A ladder of bounds on the lowest ¹Σ⁺, ³Σ⁺ and ³Π levels of two electrons on charges 3/2 and 5/4 at R = 1.5 bohr

Two electrons move in the continuum around fixed point charges: X(1) and X(2) are a distance R apart, where R = 1.5. In atomic units Ĥ = h₁ + h₂ + 1/r₁₂, with h = −∇²/2 − (3/2)/r_X(1) − (5/4)/r_X(2). Energies omit the Coulomb energy among the centres, (15/8)/1.5 = 1.25. The point group is C∞v, of whose rotations about the z axis only multiples of 45° are used to sort the states. In each of the sectors ¹Σ⁺ (totally symmetric), ³Σ⁺ and ³Π (transforming like x), the levels are E₀ ≤ E₁ ≤ …, with each multiplet counted once. Enclose E₀.

Bounds are rounded outwards (lower ones and ρ down, upper ones up). Percentage gaps come from the printed numbers.

The simplest bound unites the centres. With the hydrogen-like g_A = −∇²/2 − 2.75/r_A, h = (6/11)g_X(1) + (5/11)g_X(2), so dropping the repulsion and filling each g's shells gives at least −7.5625 for singlets (1s²) and −4.7265625 for triplets (1s 2s). The states of h below −0.186 are counted by the eigenvalues above 1 of its Birman–Schwinger kernel. Expanding that in 1300 Sturmians, with a bound on the rest, shows that eigenvalue number 31 is at most 0.938, so there are only 30: 10×σ + 6×π + 3×δ + φ. Gaussian orbitals |i⟩ approximate those, and 2×π + 3×σ more allow for correlation. Bounds on their residuals prove h ≥ Σ eᵢ|i⟩⟨i| − 0.186(1 − P), where P projects on all 37. These are the main ones used below, with their radius about the centre of charge, their mean inverse distance from each kind of centre (which shows where they sit) and their e:

orbital | √⟨r²⟩ | ⟨1/r_X(1)⟩ | ⟨1/r_X(2)⟩ | e
1σ | 1.13 | 1.34 | 0.99 | −2.0783
2σ | 1.61 | 0.92 | 1.08 | −1.2600
1π | 2.36 | 0.53 | 0.51 | −0.8066
3σ | 3.26 | 0.45 | 0.40 | −0.6798
4σ | 4.3 | 0.34 | 0.37 | −0.4819
5σ | 3.8 | 0.35 | 0.35 | −0.4475
2π | 4.0 | 0.32 | 0.32 | −0.4290
3π | 5.4 | 0.26 | 0.25 | −0.3785
4π | 8.0 | 0.18 | 0.18 | −0.2397

¹Σ⁺ has 13·14/2 (σ⊗σ) + 8·9/2 (π⊗π) + 3·4/2 (δ⊗δ) + 1·2/2 (φ⊗φ) = 134 configurations. ³Σ⁺ has 13·12/2 (σ⊗σ) + 8·7/2 (π⊗π) + 3·2/2 (δ⊗δ) = 109 configurations. ³Π has 13·8 (σ⊗π) + 8·3 (π⊗δ) + 3·1 (δ⊗φ) = 131 configurations. Without repulsion a configuration has its bare energy, the sum of its e. A state with an electron outside P is only known to lie above −2.0783 − 0.186 = −2.2643, a ceiling on every bound from these orbitals. Bazley's projection restores part of the repulsion: by Cauchy–Schwarz, 1/r₁₂ is at least the operator that is (Q r₁₂ Q)⁻¹ on a set Q of configurations and 0 elsewhere, so that replacement lowers every level.

Alone in Q, a configuration is lifted by 1/⟨r₁₂⟩, which is less than its true ⟨1/r₁₂⟩, while the others stay at their bare energies. The lowest few are:

sector | configuration | bare | ⟨r₁₂⟩ | bare + 1/⟨r₁₂⟩ | ⟨1/r₁₂⟩
¹Σ⁺ | (1σ)² | −2.0783 − 2.0783 = −4.1566 | 1.435 | −3.46 | 0.923
¹Σ⁺ | 1σ 2σ | −2.0783 − 1.2600 = −3.3383 | 1.494 | −2.67 | 0.926
¹Σ⁺ | 1σ 3σ | −2.0783 − 0.6798 = −2.7581 | 3.164 | −2.44 | 0.434
¹Σ⁺ | 1σ 4σ | −2.0783 − 0.4819 = −2.5602 | 4.166 | −2.32 | 0.329
³Σ⁺ | 1σ 2σ | −2.0783 − 1.2600 = −3.3383 | 2.120 | −2.87 | 0.544
³Σ⁺ | 1σ 3σ | −2.0783 − 0.6798 = −2.7581 | 3.224 | −2.45 | 0.360
³Σ⁺ | 1σ 4σ | −2.0783 − 0.4819 = −2.5602 | 4.187 | −2.32 | 0.288
³Σ⁺ | 1σ 5σ | −2.0783 − 0.4475 = −2.5258 | 3.656 | −2.25 | 0.329
³Π | 1σ 1π | −2.0783 − 0.8066 = −2.8849 | 2.533 | −2.49 | 0.465
³Π | 1σ 2π | −2.0783 − 0.4290 = −2.5073 | 3.870 | −2.25 | 0.307
³Π | 1σ 3π | −2.0783 − 0.3785 = −2.4568 | 5.199 | −2.26 | 0.241
³Π | 1σ 4π | −2.0783 − 0.2397 = −2.3180 | 7.602 | −2.19 | 0.172

With Q made of all configurations of the lowest orbitals (32 s in all), each sector's first two levels are bounded as follows:

orbitals | size of Q in ¹Σ⁺ | E₀ ≥ | E₁ ≥ | size of Q in ³Σ⁺ | E₀ ≥ | E₁ ≥ | size of Q in ³Π | E₀ ≥ | E₁ ≥
1 | 1 | −3.4597 | −3.3383 | 0 | −3.3383 | −2.7581 | 0 | −2.8849 | −2.5073
2 | 3 | −3.4434 | −2.7581 | 1 | −2.8666 | −2.7581 | 0 | −2.8849 | −2.5073
4 | 4 | −3.4388 | −2.7581 | 1 | −2.8666 | −2.7581 | 2 | −2.5073 | −2.4901
5 | 7 | −3.4260 | −2.6592 | 3 | −2.8601 | −2.5602 | 3 | −2.5073 | −2.4860
7 | 16 | −3.4237 | −2.6496 | 10 | −2.8547 | −2.4455 | 5 | −2.5073 | −2.4859
13 | 22 | −3.4219 | −2.6477 | 13 | −2.8541 | −2.4443 | 18 | −2.4810 | −2.3180
17 | 52 | −3.4180 | −2.6442 | 39 | −2.8511 | −2.4424 | 30 | −2.4805 | −2.3180
30 | 83 | −3.4160 | −2.6433 | 63 | −2.8503 | −2.4412 | 81 | −2.4786 | ceiling
33 | 101 | −3.4116 | −2.6287 | 79 | −2.8430 | −2.4407 | 101 | −2.4774 | ceiling
37 | 134 | −3.3738 | −2.6021 | 109 | −2.8280 | −2.4337 | 131 | −2.4693 | ceiling

For a normalized ψ of K symmetrized correlated Gaussians, λ = ⟨Ĥ⟩ is an upper bound and r = (Ĥ − λ)ψ is the residual. If λ < ρ ≤ E₁, then (Ĥ − E₀)(Ĥ − ρ) ≥ 0, which gives Temple's E₀ ≥ λ − ‖r‖²/(ρ − λ). Even with half its kinetic energy, h is certified to stay above −3.2. So with T the electrons' kinetic energy and any s > 0, Ĥ + c ≥ (T + s)/2 for c = 6.4 + s/2. Dividing the product by Ĥ + c discounts the residual's short wavelengths, and gives the weighted bound E₀ ≥ λ − μ(ρ + c)/(ρ − λ) for a certified μ ≥ 2⟨r|(T + s)⁻¹|r⟩. Both norms are rounded up far enough to cover the rounding of λ.

¹Σ⁺ has ρ = −2.603, s = 2 and c = 7.4:

K | λ | ‖r‖² | μ | Temple's bound | weighted bound | seconds
4 | −3.290 | 2.13 | 0.0931 | −6.40 | −3.941 | 0.3
8 | −3.324 | 1.50 | 0.0324 | −5.41 | −3.540 | 0.7
16 | −3.3360 | 0.737 | 0.00707 | −4.35 | −3.3823 | 1.5
32 | −3.33900 | 0.367 | 0.000934 | −3.838 | −3.34509 | 3.2
64 | −3.339350 | 0.154 | 8.65×10⁻⁵ | −3.549 | −3.339914 | 7.1
128 | −3.3393811 | 0.0485 | 7.10×10⁻⁶ | −3.4053 | −3.3394274 | 17
256 | −3.33938321 | 0.0231 | 8.79×10⁻⁷ | −3.3708 | −3.33938894 | 52

In the last row ρ − λ = 0.73638321, so the weighted bound subtracts 8.79×10⁻⁷·4.797/0.73638321 ≤ 0.00000573.

³Σ⁺ has ρ = −2.434, s = 2 and c = 7.4:

K | λ | ‖r‖² | μ | Temple's bound | weighted bound | seconds
4 | −2.756 | 2.34 | 0.110 | −10.03 | −4.453 | 0.3
8 | −2.797 | 1.59 | 0.0409 | −7.18 | −3.357 | 0.7
16 | −2.815 | 0.927 | 0.00875 | −5.25 | −2.930 | 1.4
32 | −2.8193 | 0.451 | 0.00125 | −3.99 | −2.8355 | 3.0
64 | −2.81983 | 0.159 | 0.000126 | −3.232 | −2.82146 | 6.7
128 | −2.819876 | 0.0735 | 1.21×10⁻⁵ | −3.011 | −2.820032 | 16
256 | −2.8198802 | 0.0259 | 1.65×10⁻⁶ | −2.8870 | −2.8199015 | 49

In the last row ρ − λ = 0.3858802, so the weighted bound subtracts 1.65×10⁻⁶·4.966/0.3858802 ≤ 0.0000213.

³Π has ρ = −2.265, s = 2 and c = 7.4 (its Gaussians also reach ³Φ, which Bazley's bound puts above −2.2643):

K | λ | ‖r‖² | μ | Temple's bound | weighted bound | seconds
4 | −2.423 | 1.13 | 0.0492 | −9.58 | −4.022 | 0.4
8 | −2.453 | 0.732 | 0.0151 | −6.35 | −2.866 | 0.8
16 | −2.4613 | 0.416 | 0.00357 | −4.59 | −2.5547 | 1.7
32 | −2.4629 | 0.231 | 0.000531 | −3.64 | −2.4767 | 3.9
64 | −2.46316 | 0.0815 | 0.000104 | −2.875 | −2.46586 | 8.6
128 | −2.463198 | 0.0332 | 1.55×10⁻⁵ | −2.631 | −2.463600 | 22
256 | −2.463202 | 0.0279 | 4.85×10⁻⁶ | −2.604 | −2.463328 | 73

In the last row ρ − λ = 0.198202, so the weighted bound subtracts 4.85×10⁻⁶·5.135/0.198202 ≤ 0.000126.

Here are the lower bounds together. In brackets is each one's gap to the best upper bound, relative to the ionization energy (the ion's ground energy, from a separate trial function, less this level's upper bound: −2.078 + 3.339 = 1.261 for ¹Σ⁺, −2.078 + 2.819 = 0.741 for ³Σ⁺, −2.078 + 2.463 = 0.385 for ³Π).

method | ¹Σ⁺ | ³Σ⁺ | ³Π
united centres | −7.563 (335%) | −4.727 (257%) | −4.727 (588%)
bare | −4.1566 (65%) | −3.3383 (70%) | −2.8849 (110%)
Bazley, one configuration | −3.4597 (9.5%) | −2.8666 (6.3%) | −2.5073 (11%)
Bazley, 37 orbitals | −3.3738 (2.7%) | −2.8280 (1.1%) | −2.4693 (1.6%)
Temple | −3.3708 (2.5%) | −2.8870 (9.1%) | −2.604 (37%)
weighted | −3.33938894 (0.00045%) | −2.8199015 (0.0029%) | −2.463328 (0.033%)
E₀ ∈ | [−3.33938894, −3.33938321] | [−2.8199015, −2.8198802] | [−2.463328, −2.463202]

³Σ⁺ − ¹Σ⁺ is in [0.51948171, 0.51950874], and the first row whose bound on ³Σ⁺ proves that order is "bare". ³Π − ¹Σ⁺ is in [0.87605521, 0.87618694], and the first row whose bound on ³Π proves that order is "bare". Adding 1.25 for the centres puts ¹Σ⁺ below −2.089, at least 0.182 below separated centres with one 1s electron on a charge 3/2 and one 1s electron on a charge 5/4 (−9/8 − 25/32 = −1.90625). Adding 1.25 for the centres puts ³Σ⁺ above −1.570, at least 0.336 above separated centres with one 1s electron on a charge 3/2 and one 1s electron on a charge 5/4. The lowest triplet is ³Σ⁺, as the same methods give ³Π ≥ −2.463328 and at least −2.2643 in every other sector. The last trial functions have these means, which are not bounds (Σ runs over the electrons, and equivalent centres are averaged):

state | kinetic energy | r₁₂ | 1/r₁₂ | Σ1/r_X(1) | Σ1/r_X(2)
¹Σ⁺ | 1.932 | 1.75 | 0.723 | 2.365 | 1.957
³Σ⁺ | 2.319 | 2.35 | 0.490 | 2.136 | 1.940
³Π | 1.503 | 3.18 | 0.373 | 1.732 | 1.393